The band edge of a layered potential

(a) A particle on the line has H = −d²/dx² + V (ħ²/2m = 1). V is periodic, and each period has layers of widths w = (1/2, 1/2, 1/4, 1) and heights h = (0, 6, 8, 2). Enclose the bottom E₀ of the spectrum.
(b) As in (a), with h = (0, 6, 8, 16).

Bounds are rounded outwards (lower ones down, upper ones up), the free gap is rounded down, and the rank-one test's sum is rounded up. Percentages come from the rounded numbers as printed.

(a) The bottom belongs to a periodic function, and H ≥ V + W′ − W² for any W. The mean of V is μ = (3 + 2 + 2)/(9/4) = 28/9, an upper bound. With W′ = μ − V, W passes the interfaces at 0, 14/9, 1/9, −10/9, 0 plus a constant, so centring it gives E₀ ≥ 28/9 − (4/3)² = 4/3 > 1.3333.

On one period −d²/dx² ≥ Δ(1 − |1⟩⟨1|), with Δ ≤ 4π²/(Σw)², the free gap, and |1⟩ the normalized constant. By Cauchy–Schwarz, H ≥ E if E < Δ and Σw/(h + Δ − E) ≤ Σw/Δ. Here 64π²/81 > 15/2 = Δ, and E = 23/10 passes the rank-one test: 5/52 + 5/112 + 5/264 + 5/36 ≤ 0.2987 ≤ 3/10. So E₀ ≥ 23/10 = 2.3.

For an upper bound let g be periodic with mean zero and g″ = V − μ, so that ∫Vg = −∫g′². At depth t in each layer, the first-order correction is
  g = 145/432 + t/18 − 14t²/9: ∫g′² = 703/1944, ∫g² = 18683/622080
  g = −11/432 − 3t/2 + 13t²/9: ∫g′² = 757/1944, ∫g² = 28547/622080
  g = −179/432 − t/18 + 22t²/9: ∫g′² = 421/3888, ∫g² = 43207/1244160
  g = −119/432 + 7t/6 − 5t²/9: ∫g′² = 463/972, ∫g² = 331/6912
In all ∫g′² = 577/432, ∫g² = 65749/414720 and ∫(V − μ)g² = 36323/233280. So 1 + (4/5)g gives E₀ ≤ 28/9 + (−577/450 + 36323/364500)/(9/4 + 65749/648000) < 2.6083.

So 2.3000 ≤ E₀ ≤ 2.6083, a gap of 60% of the depth below V's mean (0.510). Numerically (uncertified) E₀ ≈ 2.60094. On the same scale the lower bounds 1.3333 and 2.3000 miss it by 249% and 59%, and the upper bounds 3.1112 and 2.6083 by 100% and 1.4%.

(b) The mean of V is μ = (3 + 2 + 16)/(9/4) = 28/3, an upper bound. With W′ = μ − V, W passes the interfaces at 0, 14/3, 19/3, 20/3, 0 plus a constant, so centring it gives E₀ ≥ 28/3 − (10/3)² = −16/9 > −1.78, no better than min V.

Here 64π²/81 > 15/2 = Δ, and E = 9/2 passes the rank-one test: 1/6 + 1/18 + 1/44 + 1/19 ≤ 0.2976 ≤ 3/10. So E₀ ≥ 9/2 = 4.5.

At depth t in each layer, the first-order correction is
  g = 25/144 + 71t/18 − 14t²/3: ∫g′² = 1429/648, ∫g² = 203987/622080
  g = 47/48 − 13t/18 − 5t²/3: ∫g′² = 859/648, ∫g² = 30271/124416
  g = 29/144 − 43t/18 − 2t²/3: ∫g′² = 2119/1296, ∫g² = 14423/1244160
  g = −7/16 − 49t/18 + 10t²/3: ∫g′² = 1321/324, ∫g² = 35179/62208
In all ∫g′² = 1331/144, ∫g² = 158743/138240 and ∫(V − μ)g² = −3031/25920. So 1 + (2/3)g gives E₀ ≤ 28/3 + (−1331/162 − 3031/58320)/(9/4 + 158743/311040) < 6.34.

So 4.50 ≤ E₀ ≤ 6.34, a gap of 58% of the depth below V's mean (3.19). Numerically (uncertified) E₀ ≈ 6.146. On the same scale the lower bounds −1.78 and 4.50 miss it by 248% and 52%, and the upper bounds 9.34 and 6.34 by 100% and 6.1%.